Two qubits with XX coupling, and one mode with transverse coupling

With Pauli matrices X, Y, Z and an untruncated oscillator a, in units of a's quantum,
H = 0.5(Z₁ + Z₂) − 0.5X₁X₂ + a†a + 0.5(X₁ + X₂)(a + a†).
Bound the ground energy E from below, by sums of squares and by constraints on the ground state's moments.

Bounds are rounded outwards (lower ones down, upper ones up). Gaps and percentages come from the printed numbers, unless stated otherwise.

H is real and commutes with Z₁Z₂(−1)^(a†a) and the relabelling (2 → 1, 1 → 2). A Ritz state with up to 12 quanta gives E ≤ −1.73395403, which is S ≈ 0.616 below the uncoupled level at −1.118. Dropping the square A†A with A = 0.5(X₁ + X₂) + a leaves −0.5 + 0.5(Z₁ + Z₂) − X₁X₂, so E ≥ −1.9143, a gap of 0.29 S.

Any other squares A†A may be dropped too, if what remains acts on the qubits alone. Letting A combine a, a† and qubit operators of the same symmetry gives −1.7753, closing 77% of that gap. Further terms in A, the best pair first, with the runners-up in brackets:
X₁X₂a and X₁X₂a†: −1.7373, 98% closed (in their place, the pair with Z₁Z₂a would reach about −1.7507 and that with Y₁Y₂a −1.7524).
Y₁Y₂a and Y₁Y₂a†: −1.7368, 98% closed (in their place, the pair with Z₁Z₂a would reach about −1.7368 and that with (Z₁a + Z₂a) −1.7373).
(Z₁a + Z₂a) and (Z₁a† + Z₂a†): −1.7353, 99% closed (in their place, the pair with (i(X₁Y₂a + Y₁X₂a)) would reach about −1.7353 and that with Z₁Z₂a −1.7368).

Pruned and rounded, such a certificate is H = R + Σ Qᵢⱼvᵢ†vⱼ, with Q positive semidefinite and given by its lower triangle:
v = (X₁ + X₂, i(Y₁ + Y₂), X₁Z₂ + Z₁X₂, i(Y₁Z₂ + Z₁Y₂), a, a†, X₁X₂a, X₁X₂a†),
Q = [0.265; −0.096, 0.114; 0.096, −0.079, 0.114; −0.018, 0.029, −0.029, 0.011; 0.245, −0.063, 0.044, −0.003, 0.321; 0.005, −0.063, −0.044, −0.003, 0, 0.179; 0.245, −0.044, 0.063, −0.003, 0.176, 0, 0.321; 0.005, 0.044, 0.063, −0.003, 0, −0.176, 0, 0.179].
Expanding reproduces H's terms with oscillators, here up to adjoints and relabelling:
X₁a: 0.245 + 0.005 + 0.245 + 0.005 = 0.5
a†a: 0.321 + 0.179 + 0.321 + 0.179 = 1
iY₁a: 0.063 − 0.063 + 0.063 − 0.063 = 0
X₁Z₂a: 0.044 − 0.044 + 0.044 − 0.044 = 0
iY₁Z₂a: 0.003 − 0.003 + 0.003 − 0.003 = 0
X₁X₂a†a: 2·0.176 − 2·0.176 = 0
What remains is R = −1.366 − 0.384(X₁X₂ + Y₁Y₂) − 0.388Z₁Z₂, whose lowest eigenvalue gives E ≥ −1.754. This short version closes 89% of the first gap.

Allowing every A that is linear in the oscillator is the same as minimizing ⟨H⟩ over moments of degree 2 with all ⟨A†A⟩ ≥ 0, and gives −1.7353. An eigenstate also has ⟨[H, O]⟩ = 0, which that optimum violates. Of the most violated cases, these four gain most, with shares from unrounded bounds:
[H, X₁Z₂a] = −0.5Z₂ − 0.5iX₁Y₂ + iY₂a − X₁Z₂a + iY₁Z₂a − i(X₁Y₂a² + X₁Y₂a†a) has the mean −0.078. Imposed alone, it closes 37% of what is left.
[H, iY₁a] = −0.5Z₁ − 0.5iY₁X₂ + X₁a − iY₁a + Z₁X₂a − Z₁a² − Z₁a†a has the mean 0.078. Imposed alone, it closes 20% of what is left.
[H, X₁X₂a²] = −X₁a − X₂a − 2X₁X₂a² + i(X₁Y₂a² + Y₁X₂a²) has the mean 0.099. Imposed alone, it closes 13% of what is left.
[H, X₁a] = −0.5 − 0.5X₁X₂ − X₁a + iY₁a has the mean −0.0042. Imposed alone, it closes 1.3% of what is left.
A ground state has ⟨O†[H, O]⟩ ≥ 0 as well, since O cannot lower its energy. One case limits the fourth moment:
O = a²: ⟨X₁a†²a + X₂a†²a + 2a†²a²⟩ ≤ 0.

In the table O runs over the products whose commutator fits the degree, and ⟨Oᵢ†[H, Oⱼ]⟩ is a positive matrix.
constraints | moments | lower bound | gap/S | time
degree 2: squares | 19 | −1.7353 | 0.0022 | 10 ms
and [H, O] | 19 | −1.73435 | 6.4e-4 | 10 ms
and O†[H, O] | 19 | −1.734054 | 1.6e-4 | 40 ms
degree 4: squares alone | 44 | −1.7353 | 0.0022 | 30 ms
and O†[H, O] for O = a² | 44 | −1.73441 | 7.4e-4 | 30 ms
and [H, O] | 44 | −1.734040 | 1.4e-4 | 30 ms
and O†[H, O] | 44 | −1.73395418* | 2.4e-7 | 0.1 s
*Proved, but the solver was too inaccurate to tell whether these constraints give more.
Squares of degree 4 alone gain nothing, as their quartic terms cannot cancel. The solver's residuals are bounded with the ground state's ‖aᵏψ‖ ≤ 1, which follows from taking those powers for O. Maximizing ⟨H⟩ under the last row's constraints gives E ≤ −1.7339539 with no trial state.

With ⟨H⟩ held below the Ritz bound, the sixth row encloses these moments of the equal mixture of ground states:
moment | first row's optimum (uncertified) | proved
⟨Z₁⟩ | −0.464 | [−0.468, −0.465]
⟨X₁X₂⟩ | 0.816 | [0.8041, 0.8052]
⟨X₁a⟩ | −0.795 | [−0.785, −0.782]
⟨a²⟩ | 0.795 | [0.782, 0.785]
⟨a†a⟩ | 0.727 | [0.700, 0.703]